Weighted clusters for the transverse-field Ising ferromagnet on the body-centred tetragonal lattice, J = (−0.6, −1), h = 8

Spins 1/2 with Pauli matrices X, Y, Z sit on the infinite body-centred tetragonal lattice (square layers, each over the squares' centres of the last). Its 3D cell has one site (A), and A(0,0,1) is A shifted by (0,0,1) cells. Each cell's six bonds form two symmetry classes:
class 1, J₁ = −0.6: A–A(0,0,1), A–A(1,−1,0) (in a layer, making sheets)
class 2, J₂ = −1: A–A(1,0,0), A–A(0,1,0), A–A(1,0,1), A–A(0,1,1) (between layers, making a connected net)
H = Σ J ZᵢZⱼ − h Σ Xᵢ counts each bond once, with h = 8. Bound the ground-state energy per site, e.

Bounds are rounded outwards (lower ones down, upper ones up). Gaps and percentages come from the printed numbers.

Let z₁, z₂ be the means of ⟨ZZ⟩ over each class and x that of ⟨X⟩ over the sites. Then e = −1.2 z₁ − 4z₂ − 8x. A site's X term anticommutes with its half of its bonds, of norm 5.2. Their squares add, so e ≥ −√(8² + 5.2²) ≥ −9.5415.

Any state bounds e from above. These repeat a unit along the given cell vectors, perhaps with commuting or disjoint gates on top, so that interval arithmetic can evaluate them on the infinite lattice.
optimized unit | repeated by | e ≤
one unentangled spin | (1,0,0) (0,1,0) (0,0,1) | −8.2769
one spin with 6 commuting gates exp(−iθSᶻSᶻ), one a bond, in local axes | (1,0,0) (0,1,0) (0,0,1) | −8.3265
one 16-site cluster | (2,1,1) (2,−2,0) (1,0,3) | −8.2997
one 16-site cluster joined by four 4-site gates | (3,−1,0) (1,−2,1) (0,2,2) | −8.3138

For Anderson's cluster bound, spread one cell's total couplings, −1.2 for z₁, −4 for z₂ and −8 for x, over the matching terms in a cluster, to make an operator W. Averaged over its symmetry copies, ⟨W⟩ = e in the ground state, so e ≥ λ for its lowest eigenvalue λ. The weights can be tuned, and other terms added with weights that cancel over equivalent places, since neither changes that average. These are six of 50 clusters tried with tuned weights, each the best trade-off of bound and simplicity in its size range, except III, picked as a weaker contrast:
I, a triangle with two of its 22 neighbours: A, A(1,0,0), A(0,1,0), A(1,0,1), A(0,1,1)
II, A with six of its twelve neighbours: A, A(1,−1,0), A(−1,1,0), A(−1,0,0), A(0,−1,0), A(1,0,1), A(0,1,1)
III, a class-1 square with two of its 26 neighbours and one further site: A, A(0,0,1), A(1,−1,1), A(1,−1,0), A(−1,0,1), A(0,1,2), A(−1,1,2)
IV, A with eight of its twelve neighbours: A, A(1,0,0), A(−1,0,0), A(0,1,0), A(0,−1,0), A(1,0,1), A(−1,0,−1), A(0,1,1), A(0,−1,−1)
V, A with eight of its twelve neighbours and two further sites: A, A(1,0,0), A(−1,0,0), A(0,1,0), A(0,−1,0), A(1,0,1), A(−1,0,−1), A(0,1,1), A(0,−1,−1), A(1,1,1), A(−1,−1,−1)
VI, A with its twelve neighbours: A, A(0,0,1), A(0,0,−1), A(1,−1,0), A(−1,1,0), A(1,0,0), A(−1,0,0), A(0,1,0), A(0,−1,0), A(1,0,1), A(−1,0,−1), A(0,1,1), A(0,−1,−1)

The table has certified lower bounds on e, with the number of free weights in brackets. The gap is from a row's best bound to the best trial state's energy, relative to that energy's magnitude, 8.3265.
cluster | sites | bonds by class | equal weights | tuned weights | added pair terms | added three-site terms | gap | seconds
I | 5 | 4+4 | −8.9219 | −8.7600 (1) | none free | none free | 5.2% | <0.1
II | 7 | 4+8 | −8.7518 | −8.6094 (4) | −8.6085 (8) | −8.6084 (27) | 3.4% | 0.3
III | 7 | 4+4 | −9.1451 | −8.7350 (6) | −8.6826 (16) | −8.6819 (37) | 4.3% | 0.4
IV | 9 | 8+8 | −8.8910 | −8.5459 (1) | none free | none free | 2.6% | 0.4
V | 11 | 8+16 | −8.6493 | −8.5140 (3) | −8.5093 (8) | −8.5092 (32) | 2.2% | 2
VI | 13 | 12+24 | −8.5666 | −8.4301 (4) | −8.4282 (11) | not run | 1.2% | 5
On VI, tuned weights close 57% of the gap from −8.5666 and added pair terms 0.79%.

Number the sites of VI from 1 to 13. Each row's terms share its weight evenly.
for | terms | equal weight | mean in a ground state of that W | tuned weight
z₁ | 1–2, 1–3, 1–4, 1–5 | −0.4 | 0.386 | −1.3
z₁ | 6–8, 6–10, 7–9, 7–11, 8–12, 9–13, 10–12, 11–13 | −0.8 | 0.284 | 0.1
z₂ | 1–6, 1–7, 1–8, 1–9, 1–10, 1–11, 1–12, 1–13 | −4/3 | 0.392 | −3.9
z₂ | 2–7, 2–9, 2–10, 2–12, 3–6, 3–8, 3–11, 3–13, 4–6, 4–9, 4–10, 4–13, 5–7, 5–8, 5–11, 5–12 | −8/3 | 0.313 | −0.1
x | 1 | −8/13 | 0.688 | −4.6
x | 2, 3, 4, 5 | −32/13 | 0.862 | −0.9
x | 6, 7, 8, 9, 10, 11, 12, 13 | −64/13 | 0.870 | −2.5
Equal weights let x be 0.688 on site 1 but 0.870 on the equivalent site 6. Tuning gives these two terms the weights −4.6 and −0.31, and both means become 0.847 in a mixture of the tuned W's lowest states. With these rounded weights, interval Cholesky factorization proves W ≥ −8.4302, so e ≥ −8.4302. The table's −8.4301 comes from a separate certificate, with the weights tuned to seven decimals.

The best lower bound is the table's entry for VI with added pair terms, whose certificate isn't printed. So −8.4282 ≤ e ≤ −8.3265, which is 0.0496 to 0.1513 below the unentangled state's −8.2769. Quantum Monte Carlo on 1000 sites at temperature 1/10 gives an uncertified −8.3257 ± 0.0027, which is 0.0008 above the upper bound, but within its error of it.
uncertified mean | optimum of cluster VI | best trial state | difference × coefficient in e
z₁ | 0.3066 | 0.3708 | −0.0770
z₂ | 0.3186 | 0.3779 | −0.2372
x | 0.8482 | 0.7963 | 0.4152
The last column adds up to 0.1010, which differs from cluster VI's gap of 0.1017 owing to rounding.

Retuning cluster V, without added terms, at other values of h gives these bounds, beside its uncertified means:
h | e ≥ | z₁ | z₂ | x
2 | −5.3928 | 0.96 | 0.96 | 0.19
4 | −5.9771 | 0.85 | 0.85 | 0.39
6 | −6.9925 | 0.62 | 0.61 | 0.63
10 | −10.3368 | 0.21 | 0.16 | 0.94
12 | −12.2538 | 0.15 | 0.11 | 0.97
16 | −16.1728 | 0.10 | 0.07 | 0.99
Used as a trial state at another h, the original ground state has energy e + (−x)(h − 8), which can't be below that row's bound. Since e ≤ −8.3265, h = 16 gives x ≤ (−16.1728 + 8.3265)/(−8) ≤ 0.981 and h = 6 gives x ≥ (−6.9925 + 8.3265)/2 ≥ 0.667.